Kerr modes with hopping on a graph of five sites and five bonds

The a are boson annihilation operators, with no limit on the numbers n = a†a. Enclose the lowest eigenvalue E₀ of
  (a) H = a₁†a₁ + a₂†a₂ + 2a₃†a₃ − 8a₄†a₄ + a₅†a₅ + 3a₁†²a₁² + 3a₂†²a₂² + a₃†²a₃² + 2a₄†²a₄² + 2a₅†²a₅² − (4a₂†a₁ + a₃†a₁ + 2a₁² + a₃†a₂ + 2a₂² + 3a₄†a₃ + 6a₃² + 3a₅†a₄ + 6a₄² + 6a₅² + h.c.)
  (b) H = 6a₁†a₁ − 2a₂†a₂ + 6a₄†a₄ + 3a₁†²a₁² + 2a₂†²a₂² + 3a₃†²a₃² + a₄†²a₄² + a₅†²a₅² − (4a₂†a₁ + a₃†a₁ + 6a₁² + 3a₃†a₂ + 6a₂² + 4a₄†a₃ + 8a₃² + 3a₅†a₄ + 4a₄² + 6a₅² + h.c.)
  (c) H = −2a₁†a₁ − 2a₂†a₂ − 2a₃†a₃ − 2a₄†a₄ − 4a₅†a₅ + a₁†²a₁² + a₂†²a₂² + 2a₃†²a₃² + 2a₄†²a₄² + a₅†²a₅² − (a₂†a₁ + 2a₃†a₁ + 6a₁² + 2a₃†a₂ + 6a₂² + 2a₄†a₃ + 2a₃² + 2a₅†a₄ + 4a₄² + 4a₅² + h.c.)

Bounds are rounded outwards (lower ones down, upper ones up). Percentages come from the rounded numbers as printed.

(a) With |A|² = A†A, put each term that changes the n's into a square:
  4|a₁ − a₂|² = 4a₁†a₁ + 4a₂†a₂ − (4a₂†a₁ + h.c.)
  (1/2)|2a₁ − a₃|² = 2a₁†a₁ + (1/2)a₃†a₃ − (a₃†a₁ + h.c.)
  (1/2)|2a₂ − a₃|² = 2a₂†a₂ + (1/2)a₃†a₃ − (a₃†a₂ + h.c.)
  3|a₃ − a₄|² = 3a₃†a₃ + 3a₄†a₄ − (3a₄†a₃ + h.c.)
  (1/4)|3a₄ − 4a₅|² = (9/4)a₄†a₄ + 4a₅†a₅ − (3a₅†a₄ + h.c.)
  (1/3)|−3 + 2a₁²|² = 3 + (4/3)a₁†²a₁² − (2a₁² + h.c.)
  (1/3)|−3 + 2a₂²|² = 3 + (4/3)a₂†²a₂² − (2a₂² + h.c.)
  (6/7)|−7 + a₃²|² = 42 + (6/7)a₃†²a₃² − (6a₃² + h.c.)
  |−6 + a₄²|² = 36 + a₄†²a₄² − (6a₄² + h.c.)
  (3/2)|−4 + a₅²|² = 24 + (3/2)a₅†²a₅² − (6a₅² + h.c.)
Since a†²a² = n(n − 1), what is left is −108 and a function of each whole number n:
  (5/3)n₁(n₁ − 1) − 5n₁ ≥ −20/3, at n₁ = 2
  (5/3)n₂(n₂ − 1) − 5n₂ ≥ −20/3, at n₂ = 2
  (1/7)n₃(n₃ − 1) − 2n₃ ≥ −8, at n₃ = 7
  n₄(n₄ − 1) − (53/4)n₄ ≥ −203/4, at n₄ = 7
  (1/2)n₅(n₅ − 1) − 3n₅ ≥ −6, at n₅ = 3
The squares are nonnegative, so adding all this gives E₀ ≥ −2233/12 ≥ −186.0834.

For an upper bound, take coherent states with α = (1, 1, 2.5, 2.5, 2), which replace each a and a† by its α. Then ⟨H⟩ = 1 + 1 + 2·6.25 − 8·6.25 + 4 + 3 + 3 + 39.0625 + 2·39.0625 + 2·16 − 8 − 2·2.5 − 4 − 2·2.5 − 4 − 6·6.25 − 12·6.25 − 6·5 − 12·6.25 − 12·4 = −167.8125.

Hence −186.0834 ≤ E₀ ≤ −167.8125, a gap of 11% of the trial energy's depth below the vacuum (at 0).

(b) Take
  (2/3)|3a₁ − 2a₂|² = 6a₁†a₁ + (8/3)a₂†a₂ − (4a₂†a₁ + h.c.)
  (1/6)|3a₁ − 2a₃|² = (3/2)a₁†a₁ + (2/3)a₃†a₃ − (a₃†a₁ + h.c.)
  3|a₂ − a₃|² = 3a₂†a₂ + 3a₃†a₃ − (3a₃†a₂ + h.c.)
  4|a₃ − a₄|² = 4a₃†a₃ + 4a₄†a₄ − (4a₄†a₃ + h.c.)
  (1/4)|4a₄ − 3a₅|² = 4a₄†a₄ + (9/4)a₅†a₅ − (3a₅†a₄ + h.c.)
  (2/7)|−7 + 3a₁²|² = 14 + (18/7)a₁†²a₁² − (6a₁² + h.c.)
  (6/5)|−5 + a₂²|² = 30 + (6/5)a₂†²a₂² − (6a₂² + h.c.)
  2|−4 + a₃²|² = 32 + 2a₃†²a₃² − (8a₃² + h.c.)
  (4/5)|−5 + a₄²|² = 20 + (4/5)a₄†²a₄² − (4a₄² + h.c.)
  (6/7)|−7 + a₅²|² = 42 + (6/7)a₅†²a₅² − (6a₅² + h.c.)
What is left is −138 and
  (3/7)n₁(n₁ − 1) − (3/2)n₁ ≥ −15/7, at n₁ = 2
  (4/5)n₂(n₂ − 1) − (23/3)n₂ ≥ −67/3, at n₂ = 5
  n₃(n₃ − 1) − (23/3)n₃ ≥ −56/3, at n₃ = 4
  (1/5)n₄(n₄ − 1) − 2n₄ ≥ −6, at n₄ = 5
  (1/7)n₅(n₅ − 1) − (9/4)n₅ ≥ −10, at n₅ = 8
So E₀ ≥ −1380/7 ≥ −197.1429.

For an upper bound, take coherent states with α = (1.4, 2.2, 2, 2.2, 2.6). Then ⟨H⟩ = 6·1.96 − 2·4.84 + 6·4.84 + 3·3.8416 + 2·23.4256 + 3·16 + 23.4256 + 45.6976 − 8·3.08 − 2·2.8 − 12·1.96 − 6·4.4 − 12·4.84 − 8·4.4 − 16·4 − 6·5.72 − 8·4.84 − 12·6.76 = −184.9808.

Hence −197.1429 ≤ E₀ ≤ −184.9808, a gap of 6.6% of the trial energy's depth below the vacuum (at 0).

(c) Take
  |a₁ − a₂|² = a₁†a₁ + a₂†a₂ − (a₂†a₁ + h.c.)
  (1/3)|2a₁ − 3a₃|² = (4/3)a₁†a₁ + 3a₃†a₃ − (2a₃†a₁ + h.c.)
  (1/3)|2a₂ − 3a₃|² = (4/3)a₂†a₂ + 3a₃†a₃ − (2a₃†a₂ + h.c.)
  2|a₃ − a₄|² = 2a₃†a₃ + 2a₄†a₄ − (2a₄†a₃ + h.c.)
  (1/3)|3a₄ − 2a₅|² = 3a₄†a₄ + (4/3)a₅†a₅ − (2a₅†a₄ + h.c.)
  (3/4)|−8 + a₁²|² = 48 + (3/4)a₁†²a₁² − (6a₁² + h.c.)
  (3/4)|−8 + a₂²|² = 48 + (3/4)a₂†²a₂² − (6a₂² + h.c.)
  (2/3)|−3 + a₃²|² = 6 + (2/3)a₃†²a₃² − (2a₃² + h.c.)
  |−4 + a₄²|² = 16 + a₄†²a₄² − (4a₄² + h.c.)
  (4/7)|−7 + a₅²|² = 28 + (4/7)a₅†²a₅² − (4a₅² + h.c.)
What is left is −146 and
  (1/4)n₁(n₁ − 1) − (13/3)n₁ ≥ −21, at n₁ = 9
  (1/4)n₂(n₂ − 1) − (13/3)n₂ ≥ −21, at n₂ = 9
  (4/3)n₃(n₃ − 1) − 10n₃ ≥ −24, at n₃ = 4
  n₄(n₄ − 1) − 7n₄ ≥ −16, at n₄ = 4
  (3/7)n₅(n₅ − 1) − (16/3)n₅ ≥ −58/3, at n₅ = 7
So E₀ ≥ −742/3 ≥ −247.3334.

For an upper bound, take coherent states with α = (3, 3, 2, 2, 2.5). Then ⟨H⟩ = −2·9 − 2·9 − 2·4 − 2·4 − 4·6.25 + 81 + 81 + 2·16 + 2·16 + 39.0625 − 2·9 − 4·6 − 12·9 − 4·6 − 12·9 − 4·4 − 4·4 − 4·5 − 8·4 − 8·6.25 = −227.9375.

Hence −247.3334 ≤ E₀ ≤ −227.9375, a gap of 8.5% of the trial energy's depth below the vacuum (at 0).